13 repelling beads joined by 18 springs

Classical beads a to m move in a plane. Each of the springs ab, aj, am, bc, bd, be, cd, ef, em, fg, fh, fi, gh, ij, im, jk, jl, kl has the energy r²/2, and each of the 78 pairs of beads adds −ln r, r being their distance. Springs can cross. Enclose the lowest energy E₀.

Bounds are rounded outwards (lower ones down, upper ones up), the best c down, and energies in other dimensions up. Unless stated otherwise, gaps come from the printed bounds, and shares of the gap are rounded so that they add up.

For any w > 0, −ln r ≥ m(w) − wr²/2 with m = (1 + ln w)/2, and equality at w = 1/r². Giving each pair a weight w leaves Σ m(w) plus a quadratic form in the positions, with the matrix Ω = L − L(w), where L is the springs' graph Laplacian and L(w) that of the weights. So Ω ⪰ 0 proves E₀ ≥ Σ m(w).

Equal weights. The degrees are 3, 4, 2, 2, 3, 4, 2, 2, 3, 4, 2, 2, 3, and det(λ − L) = λ(λ − 3)³(λ − 5)²(λ² − 3λ + 1)²(λ³ − 11λ² + 34λ − 26). Its lowest nonzero root, 0.382, must cover the eigenvalue 13w of L(w), so w = 0.02938 (rounded down) and E₀ ≥ −98.58.

Paths. There are 18, 21, 21, 18 pairs at graph distances D = 1, 2, 3, 4. Try w = c/D². By Cauchy–Schwarz a pair's r² is at most D times the sum of r² along a shortest path, so it loads each spring there by c/D, shared equally among such paths. The loads, divided by c, are
ab aj be ef fi ij: 1 + 4/2 + 6/3 + 6/4 = 6.5
bc bd fg fh jk jl: 1 + 2/2 + 3/3 + 5/4 = 4.25
am em im: 1 + 2/2 + 3/3 + 2/4 = 3.5
cd gh kl: 1
Loads up to 1 keep Ω ⪰ 0, so c ≈ 0.1538. The unrounded c gives m ≈ −0.43590, −1.12905, −1.53451, −1.82220 and E₀ ≥ −96.59. Testing Ω directly allows c = 0.2156, for −83.42.

Free weights. E is convex in the Gram matrix of the beads, so its minimum in 12 dimensions is easy to find, and its unrounded distances give the best w, here rounded down.
pairs | D | r | w | m | r in 2D
ab aj be ef fi ij | 1 | 2.738 | 0.133 | −0.5087 | 2.74
am em im | 1 | 1.583 | 0.399 | 0.0406 | 1.58
bc bd fg fh jk jl | 1 | 1.961 | 0.259 | −0.1755 | 1.96
cd gh kl | 1 | 0.896 | 1.24 | 0.6076 | 0.89
ac ad ak al ce de eg eh gi hi ik il | 2 | 4.516 | 0.049 | −1.0080 | 4.38–4.65
ae ai ei | 2 | 2.742 | 0.133 | −0.5087 | 2.74
bf bj fj | 2 | 5.477 | 0.0333 | −1.2011 | 5.48
bm fm jm | 2 | 3.162 | 0.1 | −0.6513 | 3.16
af bi ej | 3 | 4.745 | 0.0444 | −1.0573 | 4.74
bg bh bk bl cf cj df dj fk fl gj hj | 3 | 7.208 | 0.0192 | −1.4764 | 7.04–7.38
cm dm gm hm km lm | 3 | 5.091 | 0.0385 | −1.1285 | 5.09
ag ah ci di ek el | 4 | 6.670 | 0.0224 | −1.3993 | 6.67
cg ch ck cl dg dh dk dl gk gl hk hl | 4 | 8.807 | 0.0128 | −1.6792 | 8.35–9.23
Ω has the diagonal 1.784, 2.928, 0.253, 0.253, 1.784, 2.928, 0.253, 0.253, 1.784, 2.928, 0.253, 0.253, 1.272, and exact elimination finds only the positive pivots 1.78, 2.51, 0.05, 0.02, 0.663, 2.17, 0.04, 0.02, 0.05, 1.91, 0.007, 0.003. So E₀ ≥ −77.55. Weights of 14 digits (0.02 s) give −77.439, and with the best of 150 descents in 2D,
−77.439 ≤ E₀ ≤ −77.406.

Relative to the spring energy, which the virial theorem fixes at 39, the gap is 54% with equal weights, 49% with paths, 15% with the best c and 0.085% with free weights. The relaxed optimum spans 5 dimensions (numerically), with Σx² = 95.9, 95.9, 0.401, 0.401, 0.401 along its principal axes. The trial has Σx² = 96.6, 96.6. Of the gap, from unrounded values, under 0.1% is the quadratic form Ω, and the tangents lose over 99.9%, led by the rows of cg (46.5%), ac (32.4%) and bg (20.0%). The best energies found in 1D (−60.442) and in 3D (−77.438) obey the same bound.